Relaxation rate of a facilitated spin chain with a softened constraint

In equilibrium the sites of an infinite chain independently hold 0 or 1, with probabilities 1/5 and 4/5. Site i is redrawn at rate 1 if at least one of the sets {i − 1, i + 1}, {i + 1, i + 2} and {i + 2, i + 3} holds only 1's, and at rate 1/20 otherwise. Bound the generator's gap Δ.

All bounds are rounded outwards (lower ones down, upper ones up). The percentage width comes from the printed bounds, as does the percentage after “at least”, which is rounded down.

Minus the generator is H = Σhᵢ, where hᵢ = g(1 − average over site i), and the rate g depends on the context, which is written with a dot for that site. Comparison with independent sites gives Δ ≥ 1/20.

On 2 free sites (in parentheses) between fixed ones, the slowest blocks of H are
0(00,01,10,11)000 (and 2 more with this spectrum): [[8,−4,−4,0], [−1,5,0,−4], [−1,0,5,−4], [0,−1,−1,2]]/100, eigenvalues 0, 1/20 (×2), 1/10
0(00,01,10,11)011: [[84,−80,−4,0], [−20,24,0,−4], [−1,0,81,−80], [0,−1,−20,21]]/100, eigenvalues 0, 1/20, 1, 21/20
0(00,01,10,11)100 (and 3 more with this spectrum): [[8,−4,−4,0], [−1,81,0,−80], [−1,0,81,−80], [0,−20,−20,40]]/100, characteristic polynomial x(100x − 81)(100x² − 129x + 10), eigenvalues 0, 0.0828, 81/100, 1.21
1(00,01,10,11)000 (and 2 more with this spectrum): [[8,−4,−4,0], [−1,81,0,−80], [−1,0,5,−4], [0,−20,−1,21]]/100, characteristic polynomial x(20x − 1)(2000x² − 2200x + 181), eigenvalues 0, 1/20, 0.0896, 1.01
1(00,01,10,11)011: [[84,−80,−4,0], [−20,100,0,−80], [−1,0,81,−80], [0,−20,−20,40]]/100, characteristic polynomial x(x − 1)(100x² − 205x + 86), eigenvalues 0, (41 − √305)/40, 1, (41 + √305)/40

On 3 free sites, the slowest blocks of H are
0(000,001,010,011,100,101,110,111)000 (and 2 more with this spectrum): [[12,−4,−4,0,−4,0,0,0], [−1,9,0,−4,0,−4,0,0], [−1,0,9,−4,0,0,−4,0], [0,−1,−1,82,0,0,0,−80], [−1,0,0,0,9,−4,−4,0], [0,−1,0,0,−1,82,0,−80], [0,0,−1,0,−1,0,6,−4], [0,0,0,−20,0,−20,−1,41]]/100, eigenvalues 0, 1/20, 0.0774, 0.0895, 1/10, …
1(000,001,010,011,100,101,110,111)000 (and 2 more with this spectrum): [[12,−4,−4,0,−4,0,0,0], [−1,9,0,−4,0,−4,0,0], [−1,0,85,−4,0,0,−80,0], [0,−1,−1,82,0,0,0,−80], [−1,0,0,0,9,−4,−4,0], [0,−1,0,0,−1,82,0,−80], [0,0,−20,0,−1,0,25,−4], [0,0,0,−20,0,−20,−1,41]]/100, eigenvalues 0, 1/20, 0.0794, 0.0953, 0.137, …

Upper bounds. A test function Σₓe^(ikx)uₓ gives Δ ≤ f/S, its Dirichlet form over its variance, per site. Below, [w] is 1 where the string w occurs and 0 elsewhere. For u = [0] at k = 0, f sums probability × rate × |change|² over one direction of each move that contributes: (1→0)00 4/125 × 1/100 × 1; (1→0)010 16/625 × 1/100 × 1; (1→0)011 64/625 × 1/5 × 1; (1→0)11 64/125 × 1/5 × 1; 0(1→0)10 16/625 × 1/100 × 1; 1(1→0)10 64/625 × 1/5 × 1. S is the Fourier sum of the covariances at all distances, and both come from unrounded values. The best few distinct bounds from each length of string, with k the best multiple of π/2 or π/3 for each u:
u | mean | covariance at distance 0, 1, … | k | S | f | Δ ≤
[0] | 1/5 | 4/25 | 0 | 4/25 | 0.1442 | 0.902
[01] | 4/25 | 84/625, −16/625 | π | 116/625 | 0.190 | 1.03
[10] | 4/25 | 84/625, −16/625 | π | 116/625 | 0.174 | 0.938
[000] | 1/125 | 124/15625, 24/15625, 4/15625 | 0 | 36/3125 | 4437/390625 | 493/500
[101] | 16/125 | 0.112, −256/15625, 64/15625 | π | 0.15258 | 0.14973 | 0.982
[0010] | 4/625 | 0.00636, −16/390625, −16/390625, 64/390625 | 2π/3 | 0.00677 | 0.00615 | 0.909
[10010] | 16/3125 | 0.00509, −0.0000262, −0.0000262, 0.000138, … | 2π/3 | 0.00545 | 0.00497 | 0.912
[100010] | 16/15625 | 0.00102, −1.05×10⁻⁶, −1.05×10⁻⁶, −1.05×10⁻⁶, … | π | 0.0010382 | 0.0010318 | 0.994
Optimizing u on 2, 3, 7, 9 sites (2, 4, 64, 256 parameters, 0.5 s) gives Δ ≤ 0.856, 0.774, 0.490, 0.477 at k = 0.

Lower bounds. Let εₘ be the least nonzero level of m consecutive terms with the worst fixed boundary. Terms more than 3 apart commute, so their products are ≥ 0, and ‖h‖ ≤ 1. Squaring the block and adding its translates, as Knabe did, then gives Δ ≥ (mεₘ − 3²)/(m − 3), which no length below makes positive. More flexibly, a semidefinite program makes Σᵢⱼhᵢhⱼ/(m − |i − j|) − γΣhᵢ/m + Y⊗1 − 1⊗Y ≥ 0 on the block, where Y acts on the excited states of m − 1 terms, within each class of strings that they connect. Over all translates Y cancels and only distant products are missing, so H² ≥ γH and Δ ≥ γ.
m | largest matrix | εₘ ≥ | that boundary | unknowns in Y | γ | seconds
4 | 16 | 1/20 | 0…000 | 448 | 0.177 | 0.2
5 | 32 | 1/20 | 0…000 | 1920 | 0.227 | 2
6 | 64 | 1/20 | 0…000 | 7936 | 0.268 | 82
7 | 128 | 0.049999 | 0…000 | – | not run | 0.2
8 | 256 | 0.049999 | 0…000 | – | not run | 0.5

What mattered at m = 5. Each version of that inequality is limited by a worst block state (uncertified), whose products at distance 0, 1, … add up to about the best γ, in units of its energy. With Y = 0 it has ≈0, ≈0, ≈0, ≈0, 100% of its energy on successive terms (averaged over degenerate states), whereas Y forces equal shares.
version | % of its energy in the leading contexts | products by distance | γ
Y = 0 | 1·000: 27, 1·001: 27, 1·010: 27, 0·000: 6, the rest: 13 | 0.0500, ≈0, ≈0, ≈0, ≈0 | 0.0499
no products beyond distance 3 | 0·100: 25, 0·010: 21, 0·000: 20, 1·000: 11, the rest: 23 | 0.071, 0.034, 0.030, 0.045 | 0.178
full | 0·100: 31, 1·010: 19, 0·000: 18, 0·010: 12, the rest: 20 | 0.075, 0.026, 0.028, 0.058, 0.041 | 0.227

So 0.268 ≤ Δ ≤ 0.477, a width of 44% of the upper bound. The level ε₈ ≤ 0.050001, with ≈0, ≈0, ≈0, ≈0, ≈0, ≈0, ≈0, 100% of its energy on successive terms (averaged over its degenerate states), lies at least 81% below Δ: the ends put it inside the bulk gap.